Quantum bond vibrations in a C₁₆H₁₂ skeleton with two five-membered rings and one eight-membered ring

In a Su–Schrieffer–Heeger model without Coulomb terms, 16 π electrons in all, each of spin ½, move on 16 carbon atoms, bonded along 1–2–3–4–5–6–7–8–1, 3–16–15–14–4, 5–9–10–11–12–13–9. The one-electron matrix h has −t on each of the 18 bonds, and each t is the coordinate of its own untruncated oscillator, with the potential (t − 1)²/κ and the quantum ω. In units of an unstrained bond's hopping, κ = 0.4 and ω = 0.1. Enclose the ground energy E, counted from the free oscillators' zero-point energy.

Bounds are rounded outwards (lower ones down, upper ones up), and both terms of a bond's energy are rounded so as to lower it. The tables' gaps come from the printed numbers.

At t = 1, det(x + h) = (x² + x − 1)³(x¹⁰ − 3x⁹ − 9x⁸ + 32x⁷ + 18x⁶ − 106x⁵ + 15x⁴ + 115x³ − 36x² − 27x − 1). The occupied Hückel levels are −2.411, −2.076, −1.728, −1.515, −1.059, −0.618, −0.618, −0.618, which before rounding give −21.290. A Lewis structure that doubles 1–8, 2–3, 4–14, 5–9, 6–7, 10–11, 12–13, 15–16, at t = 1.4, gives E ≤ −8·2.4 = −19.2.

At any geometry the electrons' energy is at least −tr|X|, with X = h − μ, and tr|X| ≤ tr(A + XA⁻¹X)/2 for every matrix A > 0. That is quadratic in the t's, so H lies above a set of softened harmonic oscillators. For μ = 0 and a diagonal A, each atom adds −A/2. A bond gains −ct², with c the mean of 1/A on its two atoms, and its ground energy is −c/(1 − κc) + (ω/2)(√(1 − κc) − 1).
A = 1.9, as in McClelland's bound, gives E ≥ −16·0.95 − 18(0.6667 + 0.0056) = −27.3014. Better, take A = 1.8 on the twelve atoms with two bonds and 2.2 on the four atoms with three bonds:
nine bonds of type 2–2: c = 5/9, 1 − κc = 7/9, energy −0.7143 − 0.006
six bonds of type 2–3: c = 50/99, 1 − κc = 79/99, energy −0.633 − 0.0054
three bonds of type 3–3: c = 5/11, 1 − κc = 9/11, energy −0.5556 − 0.0048
So E ≥ −(12·1.8 + 4·2.2)/2 − 9·0.7203 − 6·0.6384 − 3·0.5604 = −27.1943.

From above, relaxing the bonds to t = 1 + κp, with p the bond order, moves the levels to −2.94, −2.57, −2.16, −1.89, −1.31, −0.82, −0.81, −0.74, at an elastic cost of 2.592. From the unrounded levels, that determinant gives E ≤ −23.872, and mixing in states with one phonon and one electron–hole pair gives E ≤ −23.915 (20 ms). The unrounded levels' HOMO–LUMO gap goes from 0.657 to 0.849. The tables give upper minus lower bound relative to the upper bound's gain over Hückel, here 2.625. The choice A = |X|, with μ at the Fermi level, makes the inequality exact at one geometry. At the relaxed one its diagonal is 1.63, 1.57, 1.88, 1.84, 1.89, 1.57, 1.63, 1.60, 1.87, 1.54, 1.59, 1.59, 1.54, 1.56, 1.62, 1.55. The first two rows are worked above, and each later bound is a separate certificate with a full matrix A.
A | E ≥ | gap
a number | −27.3014 | 129%
by number of bonds | −27.1943 | 125%
|X| with every t ≈ 1.24 | −24.131 | 8.2%
|X| at the relaxed geometry | −24.073 | 6.0%
optimized (20 ms) | −24.064 | 5.7%

At the relaxed geometry the comparison potential touches the true one and is convex, so for classical nuclei that geometry is the global minimum (to 10⁻⁶ in energy). The optimized A leaves frequencies of 0.68 to 0.90 times ω. Against the determinant it loses 0.192, 2.1% of that in the potential's minimum and 97.9% in zero-point energy, while the phonon admixture gains 0.043. Uncertified:
bonds | Hückel p | relaxed t | mean t in the lower bound
1–2 | 0.59 | 1.23 | 1.23
1–8 | 0.68 | 1.28 | 1.28
2–3 | 0.61 | 1.26 | 1.25
3–4 | 0.37 | 1.14 | 1.14
3–16, 11–12 | 0.58 | 1.22 | 1.22
4–5 | 0.52 | 1.21 | 1.20
4–14 | 0.64 | 1.26 | 1.26
5–6 | 0.50 | 1.19 | 1.20
5–9 | 0.51 | 1.21 | 1.21
6–7 | 0.72 | 1.30 | 1.29
7–8 | 0.55 | 1.21 | 1.22
9–10, 9–13 | 0.54 | 1.21 | 1.21
10–11, 12–13 | 0.71 | 1.29 | 1.29
14–15 | 0.62 | 1.24 | 1.24
15–16 | 0.67 | 1.28 | 1.27

one change | range of relaxed t | E ≥, relaxed A | E ≥, optimized A | E ≤ | gap
ω = 0.03 | as above | −23.933 | −23.932 | −23.886 | 1.8%
ω = 0.3 | as above | −24.472 | −24.424 | −23.987 | 16%
ω = 0.5 | as above | −24.871 | −24.762 | −24.046 | 26%
ω = 1 | as above | −25.868 | −25.536 | −24.159 | 48%
κ = 0.1 | 1.04 to 1.07 | −21.990 | −21.988 | −21.946 | 6.4%
κ = 0.2 | 1.07 to 1.15 | −22.686 | −22.682 | −22.603 | 6.0%
κ = 0.3 | 1.10 to 1.22 | −23.380 | −23.374 | −23.259 | 5.8%
κ = 1.2 | 1.37 to 1.98 | unstable | −29.593 | −29.212 | 4.8%
κ = 1.5 | 1.45 to 2.29 | unstable | −31.710 | −31.262 | 4.5%